# Second-order perturbation theory made rigorous with dressed annihilators: one C–O σ bond and two lone pairs of performic acid with its O1–C–O3–O4 dihedral at 90°

Performic acid (CH₂O₃, SMILES O=COO, with its heavy atoms numbered from the left), turned about its C–O3 bond so that the dihedral O1–C–O3–O4 is 90° (from 0°). Bond lengths in Å: C–O3 1.32. We keep 6 electrons in 4 localized RHF/6-31G orbitals, and freeze the other 26. Filled in the mean field: 1 = σ(C–O3), 2 = sp(O3), 3 = p(O3). Empty: 4 = σ*(C–O3).

H = Σ h_pq E_pq + ½ Σ (pq|rs) (E_pq E_rs − δ_qr E_ps), where E_pq = a†_p↑ a_q↑ + a†_p↓ a_q↓. It is defined by these rounded integrals, in millihartree, with h_pq = h_qp and (pq|rs) = (qp|rs) = (rs|pq). Any others are zero.
h11 = −4486, h22 = −4271, h33 = −4024, h44 = −2792, h12 = −353, h13 = 2, h14 = 704, h23 = −1, h24 = 38, h34 = 3
(11|11) = 867, (11|22) = 584, (11|33) = 670, (11|44) = 718, (22|22) = 898, (22|33) = 733, (22|44) = 526, (33|33) = 792, (33|44) = 566, (44|44) = 671
(12|12) = 24, (13|13) = 68, (14|14) = 174, (23|23) = 104, (24|24) = 35, (34|34) = 27
(11|12) = 23, (11|13) = −1, (11|14) = −102, (11|23) = 1, (11|24) = −53, (11|34) = −2, (22|12) = 21, (22|13) = 2, (22|14) = −157, (22|24) = 33, (33|12) = 37, (33|13) = 1, (33|14) = −170, (33|23) = −1, (33|24) = −6, (44|12) = 9, (44|13) = −3, (44|14) = −30, (44|23) = −1, (44|24) = −44, (44|34) = −2
(12|13) = 1, (12|14) = −25, (12|23) = 1, (12|24) = −17, (13|14) = −2, (13|23) = 50, (13|24) = 1, (13|34) = −34, (14|24) = −13, (14|34) = −1, (23|34) = −22

Proved bounds are rounded outwards, and the gaps between them come from the printed numbers. Means, estimates and other approximate numbers below are rounded one at a time, so a list of them can miss its exact total in the last digit, and one that shows as zero may just be small.

The aim is to bound the lowest energy E of 6 electrons from below. The plan, which follows Hastings, is to square operators that annihilate the ground state to first order in the repulsion. Write E12 for E_pq with p = 1 and q = 2, n1 = E11, T12 = E12 + E21, a1 = a_1↑ and |A|² = A†A.

## Normal order about the mean field

The mean-field determinant Φ = |2220⟩ has the energy −15449, which is worked out below. Let i and j run over its filled orbitals and a and b over its empty ones, and count holes and excited electrons by x1 = 2 − n1, x2 = 2 − n2, x3 = 2 − n3 and x4 = n4. Then
H = −15449 + F + V + V† + W,
where V = ½ Σ (ia|jb) E_ai E_bj excites two electrons:
V = 87 E41² − 13 E41E42 − E41E43 + 17.5 E42² + 13.5 E43²
W is the rest of the repulsion, written with operators X_pq (p ≤ q) that give zero on Φ: the de-excitations E_ia, the T_ij and T_ab, and δn_p, which is n_p less its value in Φ. It is Σ (pq|rs) X_pq† X_rs, with a factor ½ on each term in which neither X is a de-excitation. That leaves a one-electron operator F. It is the Fock operator, measured from Φ,
1203 x1 + 867 x2 + 598 x3 + 592 x4 − 285 T12 + 5 T13 − T14 − T23 + T34
less the self-repulsion that W gives to a single hole or excited electron, which is ½ Σ_k (ik|kj) or ½ Σ_c (ac|cb), summed over the orbitals on its own side:
F = 723.5 x1 + 354 x2 + 116 x3 + 256.5 x4 − 238 T12 + 5.5 T13 − T14 − T23 + T34

## A trial state

H is small enough to diagonalize numerically, so we use the ground state and its energy to choose a short trial state, allowing up to seven configurations and 26 determinants in all. For an upper bound, mix these configurations, where |↑↓22⟩ means a†_1↑ a†_2↓ a†_3↑ a†_3↓ a†_4↑ a†_4↓ acting on the vacuum, and so on:
φ1 = |2220⟩
φ2 = |0222⟩
φ3 = |↑↓22⟩ − |↓↑22⟩
φ4 = |2022⟩
The determinant |2220⟩ has the energy −2·4486 − 2·4271 − 2·4024 + 867 + 898 + 792 + 4·584 + 4·670 + 4·733 − 2·24 − 2·68 − 2·104 = −15449. By the Slater–Condon rules, the lower triangle of ⟨φi|H + 15449|φj⟩ is
φ1: 0
φ2: 174, 2604
φ3: 26, −554, 4508
φ4: 35, 24, −550, 2453
Take ψ = 100 φ1 − 7 φ2 − 2 φ3 − 2 φ4. Then ⟨ψ|H + 15449|ψ⟩ = −131800 and ⟨ψ|ψ⟩ = 10061, so E ≤ −15449 − 131800/10061 ≤ −15462.1.

For comparison, second-order perturbation theory lowers the energy by Σ (ia|jb)(2 (ia|jb) − (ib|ja))/(ε_a + ε_b − ε_i − ε_j). With the diagonal of the Fock matrix as ε, and one term for each set of orbitals, that is 30276/3590 + 338/3254 + 2/2985 + 1225/2918 + 729/2380 ≈ 9.3. It is an estimate, and not a bound in either direction.

## Dropping the rest of the repulsion

W gives zero on Φ, so dropping it costs nothing at first order. But it has to be nonnegative, and the factor ½, or the rounding of the integrals, can spoil that. Here T13² has the coefficient 34, |E34|² has 27 and each of their cross terms −34, whose square is more than the product. Add a little of some |X|², and pay for that out of F, using |E_ia|² ≤ x_i + x_a, δn_p² ≤ 2 x_p, and T_pq² ≤ 2 x_p + 2 x_q for two filled or two empty orbitals. Where W has some to spare, it can give to F instead, because an integer q has q² ≥ ±q. We tune these amounts numerically for the best bound, together with the weights of the squares in the next section.

Since the δn add up to zero, δn4 can be eliminated, and an exact Cholesky factorization of the coefficients then shows that
W + 2 δn4² + 6 T12² + 12|E24|² + 9|E34|² − 28 δn2² ≥ 0.
The terms after W are at most 12 x1 − 4 x2 + 9 x3 + 25 x4, which comes out of F.

## Dressing the annihilators

To first order the ground state is (1 − ½ Σ t_iajb E_ai E_bj) Φ, for some amplitudes t. To that order it is annihilated by a_a + θ_a and by a_i† + θ_i, where
θ_a = Σ t_iajb a_i E_bj (summed over i, j, b) and θ_i = −Σ t_iajb a_a† E_bj (summed over a, j, b).
Square each of these with a weight w_p, and add its partner w_p |θ_p†|², and the same for spin down. The squares contain w_p x_p, which comes out of F. Their cross terms add up to exactly V + V† if
t_iajb = (ia|jb)/(w_i + w_a + w_j + w_b).
What remains is the anticommutator w_p (θ†θ + θθ†), in which the partner has cancelled the terms with six fermion operators. To bound it, expand θ = Σ c_m m, where each m is a different product of three operators that create holes or excited electrons. Each m†m + mm† is at most 1. If m and m′ have no factor in common, m† anticommutes with m′. If they share one or two factors, their cross terms are at most ½ |c c′| or |c c′| times the number of holes and excited electrons in the spin orbitals that they don't share.

The constants add up to the second-order formula with w_a in place of ε_a and −w_i in place of ε_i, so the weights should be as large as F allows. Its coefficients of x, after paying for W, are (711.5, 358, 107, 231.5). There are as many holes as excited electrons, so a chemical potential can move any amount from one side to the other. Only the sums w_i + w_a matter, and the tightest limit is about w3 + w4 ≤ 338.5. It can be worth exceeding a limit, but then the leftover one-electron operator goes negative, and that is paid for below. To avoid that, some must also be kept back for the cross terms, and a term b T_pq between two filled or two empty orbitals needs the amounts kept back from them to have a product of about b² or more. We alternate between tuning and adjusting what is kept back for the cross terms, and stop after three adjustments. Tuning the weights numerically, together with the changes to W, gives
w1 = 653, w2 = 117, w3 = 212, w4 = 117
The second-order formula then gives 30276/1540 + 338/1004 + 2/1099 + 1225/468 + 729/658 ≈ 23.7.
With Σ for the sum over the two spins, and rounding up,
θ1 = −(174/1540) a4†E41 + (13/1004) a4†E42 + (1/1099) a4†E43
653 Σ (θ1†θ1 + θ1θ1†) ≤ 16.9 + 1.1 x1 + x2 + 0.1 x3
θ2 = (13/1004) a4†E41 − (35/468) a4†E42
117 Σ (θ2†θ2 + θ2θ2†) ≤ 1.4 + 0.2 x1 + 0.2 x2
θ3 = (1/1099) a4†E41 − (27/658) a4†E43
212 Σ (θ3†θ3 + θ3θ3†) ≤ 0.8 + 0.1 x1 + 0.1 x3
θ4 = (174/1540) a1E41 − (13/1004) a1E42 − (1/1099) a1E43 − (13/1004) a2E41 + (35/468) a2E42 − (1/1099) a3E41 + (27/658) a3E43
117 Σ (θ4†θ4 + θ4θ4†) ≤ 4.8 + 2.3 x1 + 2.1 x2 + 1.1 x3

Subtracting all this leaves the one-electron operator
54.8 x1 + 237.7 x2 − 106.3 x3 + 114.5 x4 − 238 T12 + 5.5 T13 − T14 − T23 + T34
It is zero in Φ. Filling the lowest eigenvectors of its matrix, with their eigenvalues bounded in exact arithmetic, shows that it is never below −0.3. Hence
E ≥ −15449 − 16.9 − 1.4 − 0.8 − 4.8 − 0.3 = −15473.2

The lower bound is at most 11.1 below the upper bound. Evaluating each nonnegative part in ψ shows where that slack lies.

| part | slack |
| --- | --- |
| the squares of the dressed operators | 5.4 |
| their partners | 0.1 |
| the bounds on the anticommutators | 0.2 |
| the dropped W, and the bounds on the terms added to it | 4.4 |
| the leftover one-electron operator | 0.9 |
| rounding of the total and of the rows above | 0.1 |

We also tried keeping parts of |E14|² and |E24|² back from W and dressing them too, but tuning showed that little or nothing is worth keeping, so we stay with the simpler proof. For such a try we roughly estimate each de-excitation's gain, and take up to four, in the order of their orbitals, from those whose estimates are over 8% of the largest.

## Result

So −15473.2 ≤ E ≤ −15462.1 is proved for this Hamiltonian. The window is 11.1 millihartree wide, against the 13.1 by which the upper bound lies below the mean-field determinant. Diagonalizing in floating point gives E ≈ −15462.5, which isn't part of the proof.

# The same method for one C–O σ bond and two lone pairs of performic acid with its O1–C–O3–O4 dihedral at 180°

Performic acid (CH₂O₃, SMILES O=COO, with its heavy atoms numbered from the left), turned about its C–O3 bond so that the dihedral O1–C–O3–O4 is 180° (from 0°). Bond lengths in Å: C–O3 1.32. We keep 6 electrons in 4 localized RHF/6-31G orbitals, and freeze the other 26. Filled in the mean field: 1 = σ(C–O3), 2 = sp(O3), 3 = p(O3). Empty: 4 = σ*(C–O3).

H = Σ h_pq E_pq + ½ Σ (pq|rs) (E_pq E_rs − δ_qr E_ps), where E_pq = a†_p↑ a_q↑ + a†_p↓ a_q↓. It is defined by these rounded integrals, in millihartree, with h_pq = h_qp and (pq|rs) = (qp|rs) = (rs|pq). Any others are zero.
h11 = −4507, h22 = −4272, h33 = −3957, h44 = −2774, h12 = −346, h14 = 682, h24 = 46
(11|11) = 869, (11|22) = 588, (11|33) = 665, (11|44) = 711, (22|22) = 915, (22|33) = 711, (22|44) = 522, (33|33) = 743, (33|44) = 558, (44|44) = 666
(12|12) = 23, (13|13) = 72, (14|14) = 170, (23|23) = 96, (24|24) = 34, (34|34) = 26
(11|12) = 22, (11|14) = −106, (11|24) = −50, (22|12) = 21, (22|14) = −158, (22|24) = 29, (33|12) = 33, (33|14) = −153, (33|24) = −8, (44|12) = 10, (44|14) = −26, (44|24) = −42
(12|14) = −23, (12|24) = −18, (13|23) = 48, (13|34) = −29, (14|24) = −11, (23|34) = −19

The aim is to bound the lowest energy E of 6 electrons from below.

## Normal order about the mean field

The mean-field determinant Φ = |2220⟩ has the energy −15471, which is worked out below. Let i and j run over its filled orbitals and a and b over its empty ones, and count holes and excited electrons by x1 = 2 − n1, x2 = 2 − n2, x3 = 2 − n3 and x4 = n4. Then
H = −15471 + F + V + V† + W,
where V = ½ Σ (ia|jb) E_ai E_bj excites two electrons:
V = 85 E41² − 11 E41E42 + 17 E42² + 13 E43²
W is the rest of the repulsion, written with operators X_pq (p ≤ q) that give zero on Φ: the de-excitations E_ia, the T_ij and T_ab, and δn_p, which is n_p less its value in Φ. That leaves a one-electron operator F. It is the Fock operator, measured from Φ,
1227 x1 + 878 x2 + 630 x3 + 578 x4 − 285 T12 + T14 + T24
less the self-repulsion that W gives to a single hole or excited electron, which is ½ Σ_k (ik|kj) or ½ Σ_c (ac|cb), summed over the orbitals on its own side:
F = 745 x1 + 361 x2 + 174.5 x3 + 245 x4 − 239.5 T12 + T14 + T24

## A trial state

H is small enough to diagonalize numerically, so we use the ground state and its energy to choose a short trial state, allowing up to seven configurations and 26 determinants in all. For an upper bound, mix these configurations, where |↑↓22⟩ means a†_1↑ a†_2↓ a†_3↑ a†_3↓ a†_4↑ a†_4↓ acting on the vacuum, and so on:
φ1 = |2220⟩
φ2 = |0222⟩
φ3 = |↑↓22⟩ − |↓↑22⟩
φ4 = |2022⟩
The determinant |2220⟩ has the energy −2·4507 − 2·4272 − 2·3957 + 869 + 915 + 743 + 4·588 + 4·665 + 4·711 − 2·23 − 2·72 − 2·96 = −15471. By the Slater–Condon rules, the lower triangle of ⟨φi|H + 15471|φj⟩ is
φ1: 0
φ2: 170, 2641
φ3: 22, −552, 4552
φ4: 34, 23, −550, 2473
Take ψ = 200 φ1 − 13 φ2 − 3 φ3 − 3 φ4. Then ⟨ψ|H + 15471|ψ⟩ = −492808 and ⟨ψ|ψ⟩ = 40196, so E ≤ −15471 − 492808/40196 ≤ −15483.2.

For comparison, second-order perturbation theory lowers the energy by Σ (ia|jb)(2 (ia|jb) − (ib|ja))/(ε_a + ε_b − ε_i − ε_j). With the diagonal of the Fock matrix as ε, and one term for each set of orbitals, that is 28900/3610 + 242/3261 + 1156/2912 + 676/2416 ≈ 8.8.

## Dropping the rest of the repulsion

W gives zero on Φ, so dropping it costs nothing at first order. But it has to be nonnegative, and the factor ½, or the rounding of the integrals, can spoil that. Add a little of some |X|², and pay for that out of F, using |E_ia|² ≤ x_i + x_a, δn_p² ≤ 2 x_p, and T_pq² ≤ 2 x_p + 2 x_q for two filled or two empty orbitals. Where W has some to spare, it can give to F instead, because an integer q has q² ≥ ±q.

Since the δn add up to zero, δn4 can be eliminated, and an exact Cholesky factorization of the coefficients then shows that
W + 5 δn4² + 8 T12² + 9|E24|² − 35 δn2² ≥ 0.
The terms after W are at most 16 x1 − 10 x2 + 19 x4, which comes out of F.

## Dressing the annihilators

The constants add up to the second-order formula with w_a in place of ε_a and −w_i in place of ε_i, so the weights should be as large as F allows. Its coefficients of x, after paying for W, are (729, 371, 174.5, 226). Only the sums w_i + w_a matter, and the tightest limit is about w3 + w4 ≤ 400.5. It can be worth exceeding a limit, but then the leftover one-electron operator goes negative, and that is paid for below. Tuning the weights numerically, together with the changes to W, gives
w1 = 662, w2 = 122, w3 = 277, w4 = 122
The second-order formula then gives 28900/1568 + 242/1028 + 1156/488 + 676/798 ≈ 21.9.
With Σ for the sum over the two spins, and rounding up,
θ1 = −(170/1568) a4†E41 + (11/1028) a4†E42
662 Σ (θ1†θ1 + θ1θ1†) ≤ 15.8 + 0.8 x1 + 0.8 x2
θ2 = (11/1028) a4†E41 − (34/488) a4†E42
122 Σ (θ2†θ2 + θ2θ2†) ≤ 1.3 + 0.1 x1 + 0.1 x2
θ3 = −(26/798) a4†E43
277 Σ (θ3†θ3 + θ3θ3†) ≤ 0.6
θ4 = (170/1568) a1E41 − (11/1028) a1E42 − (11/1028) a2E41 + (34/488) a2E42 + (26/798) a3E43
122 Σ (θ4†θ4 + θ4θ4†) ≤ 4.4 + 1.9 x1 + 1.8 x2 + 0.8 x3

Subtracting all this leaves the one-electron operator
64.2 x1 + 246.3 x2 − 103.3 x3 + 104 x4 − 239.5 T12 + T14 + T24
It is zero in Φ. Filling the lowest eigenvectors of its matrix, with their eigenvalues bounded in exact arithmetic, shows that it is never below −0.1. Hence
E ≥ −15471 − 15.8 − 1.3 − 0.6 − 4.4 − 0.1 = −15493.2

The lower bound is at most 10.0 below the upper bound.

| part | slack |
| --- | --- |
| the squares of the dressed operators | 5.3 |
| their partners | 0.1 |
| the bounds on the anticommutators | 0.3 |
| the dropped W, and the bounds on the terms added to it | 3.6 |
| the leftover one-electron operator | 0.8 |
| rounding of the total and of the rows above | −0.1 |

We also tried keeping parts of |E14|² and |E24|² back from W and dressing them too, but tuning showed that little or nothing is worth keeping, so we stay with the simpler proof.

## Result

So −15493.2 ≤ E ≤ −15483.2 is proved for this Hamiltonian. The window is 10.0 millihartree wide, against the 12.2 by which the upper bound lies below the mean-field determinant. Diagonalizing in floating point gives E ≈ −15483.6, which isn't part of the proof.